The Neumann gap of a polyomino of 25 squares

· · · · · · A ·
· · B · · C D ·
· · E F G H I J
· · K L · M N ·
· O P Q · R · ·
· S T U · · · ·
V W X · · · · ·
Y · · · · · · ·

With ∂ψ/∂n = 0 on the boundary of these 25 unit squares, the continuum −∇² has λ₁ = 0. Bound λ₂. Where does the comparison with a graph lose?

Bounds are rounded outwards (lower ones down, upper ones up). Widths come from the printed bounds.

Let m be the mean of ψ on a square. Over adjacent pairs, Σ(m − m′)² ≤ ∫|∇ψ|², and the variance within the squares is at most ∫|∇ψ|²/π². Adding the variances between and within them gives 1/λ₂ ≤ 1/a + 1/π², where a is the gap of the squares' graph Laplacian.

Dropping DI, EK, MN, PQ, ST, TU and WX leaves a tree. Join every pair of squares by its path. By Cauchy–Schwarz, 25/a is at most the largest total length of the paths through one link.

link | smaller side | sizes | each side's summed distances to it | total length
FL | KLOPQSTUVWXY | 12, 13 | 38, 36 | 12×13 + 13×38 + 12×36 = 1082
KL | KOPSTVWXY | 9, 16 | 26, 52 | 9×16 + 16×26 + 9×52 = 1028
FG | ACDGHIJMNR | 10, 15 | 23, 53 | 10×15 + 15×23 + 10×53 = 1025
KP | OPSTVWXY | 8, 17 | 18, 68 | 8×17 + 17×18 + 8×68 = 986
GH | ACDHIJMNR | 9, 16 | 14, 68 | 9×16 + 16×14 + 9×68 = 980
OP | OSVWY | 5, 20 | 10, 88 | 5×20 + 20×10 + 5×88 = 740
OS | SVWY | 4, 21 | 6, 108 | 4×21 + 21×6 + 4×108 = 642
SW | VWY | 3, 22 | 3, 129 | 3×22 + 22×3 + 3×129 = 519
CH | ACD | 3, 22 | 3, 92 | 3×22 + 22×3 + 3×92 = 408
HI | IJN | 3, 22 | 2, 93 | 3×22 + 22×2 + 3×93 = 389
VW | VY | 2, 23 | 1, 151 | 2×23 + 23×1 + 2×151 = 371
CD | AD | 2, 23 | 1, 114 | 2×23 + 23×1 + 2×114 = 297
PT | TX | 2, 23 | 1, 100 | 2×23 + 23×1 + 2×100 = 269
HM | MR | 2, 23 | 1, 95 | 2×23 + 23×1 + 2×95 = 259
LQ | QU | 2, 23 | 1, 84 | 2×23 + 23×1 + 2×84 = 237
EF | BE | 2, 23 | 1, 83 | 2×23 + 23×1 + 2×83 = 235
VY | Y | 1, 24 | 0, 174 | 24 + 174 = 198
AD | A | 1, 24 | 0, 137 | 24 + 137 = 161
TX | X | 1, 24 | 0, 123 | 24 + 123 = 147
MR | R | 1, 24 | 0, 118 | 24 + 118 = 142
IJ | J | 1, 24 | 0, 116 | 24 + 116 = 140
IN | N | 1, 24 | 0, 116 | 24 + 116 = 140
QU | U | 1, 24 | 0, 107 | 24 + 107 = 131
BE | B | 1, 24 | 0, 106 | 24 + 106 = 130

So a ≥ 25/1082 and λ₂ ≥ 0.0230. The full Laplacian has the diagonal (1, 1, 2, 3, 3, 3, 2, 4, 4, 1, 3, 3, 3, 2, 2, 4, 3, 1, 3, 4, 2, 2, 3, 2, 1). With 0.0502 taken off it, the pivots are 0.950, 0.950, 1.95, 1.38, 1.90, 2.42, 1.54, 2.60, 2.50, 0.550, 2.27, 1.64, 2.34, 0.436, 1.95, 2.75, 1.57, −0.377, 2.33, 2.89, 0.910, 1.95, 1.83, 0.460, 0.00097. Only R's is negative, so a > 0.0502 and λ₂ ≥ 0.0499. From above, try a bilinear ψ with these corner values:

  ·   ·   ·   ·   ·   ·  24  23   ·
  ·   ·  −5  −5   ·  21  22  23   ·
  ·   ·  −5  −4   5  16  21  23  24
  ·   ·  −7  −6   1  17  21  23  24
  · −16 −13 −10 −10  22  22  23   ·
  · −17 −17 −15 −14  23  23   ·   ·
−23 −21 −19 −18 −16   ·   ·   ·   ·
−23 −22 −20 −20   ·   ·   ·   ·   ·
−23 −24   ·   ·   ·   ·   ·   ·   ·

Summed from A to Y, ∫|∇ψ|² = (10 + 4 + 124 + 16 + 30 + 442 + 1132 + 124 + 24 + 6 + 178 + 460 + 94 + 16 + 60 + 160 + 124 + 6 + 64 + 52 + 52 + 16 + 30 + 16 + 10)/6 = 1625/3, ∫ψ² = (19048 + 814 + 14458 + 17830 + 1104 + 256 + 3982 + 12718 + 17436 + 19884 + 3004 + 1624 + 15172 + 17830 + 8958 + 6886 + 5464 + 18228 + 12352 + 10738 + 8956 + 17830 + 15144 + 13348 + 19048)/36 = 70528/9 and ∫ψ = −1/4. Without its mean, ψ gives λ₂ ≤ 0.0692. On triangles of diameter h, Crouzeix–Raviart elements with Liu's correction, and conforming linear ones, give these lower and upper bounds:

h | edges | lower | upper | width/upper | time
1 | 169 | 0.0550 | 0.0693 | 21% | 9 ms
1/2 | 638 | 0.0585 | 0.0643 | 9.0% | 20 ms
1/4 | 2476 | 0.0601 | 0.0624 | 3.7% | 40 ms
1/8 | 9752 | 0.06076 | 0.06167 | 1.5% | 0.3 s (also bounding λ₃ to λ₆)

Test each step on an accurate normalized trial state, of energy 0.06120 (uncertified). Its Σ(m − m′)² is 0.0508, which is 83% of that energy. Its means carry 99.5% of the norm, and their Rayleigh quotient on the graph is 0.0511, against a ≈ 0.0503. The largest jumps in m are 0.12 at FG, 0.11 at GH, 0.064 at FL and 0.060 at LQ.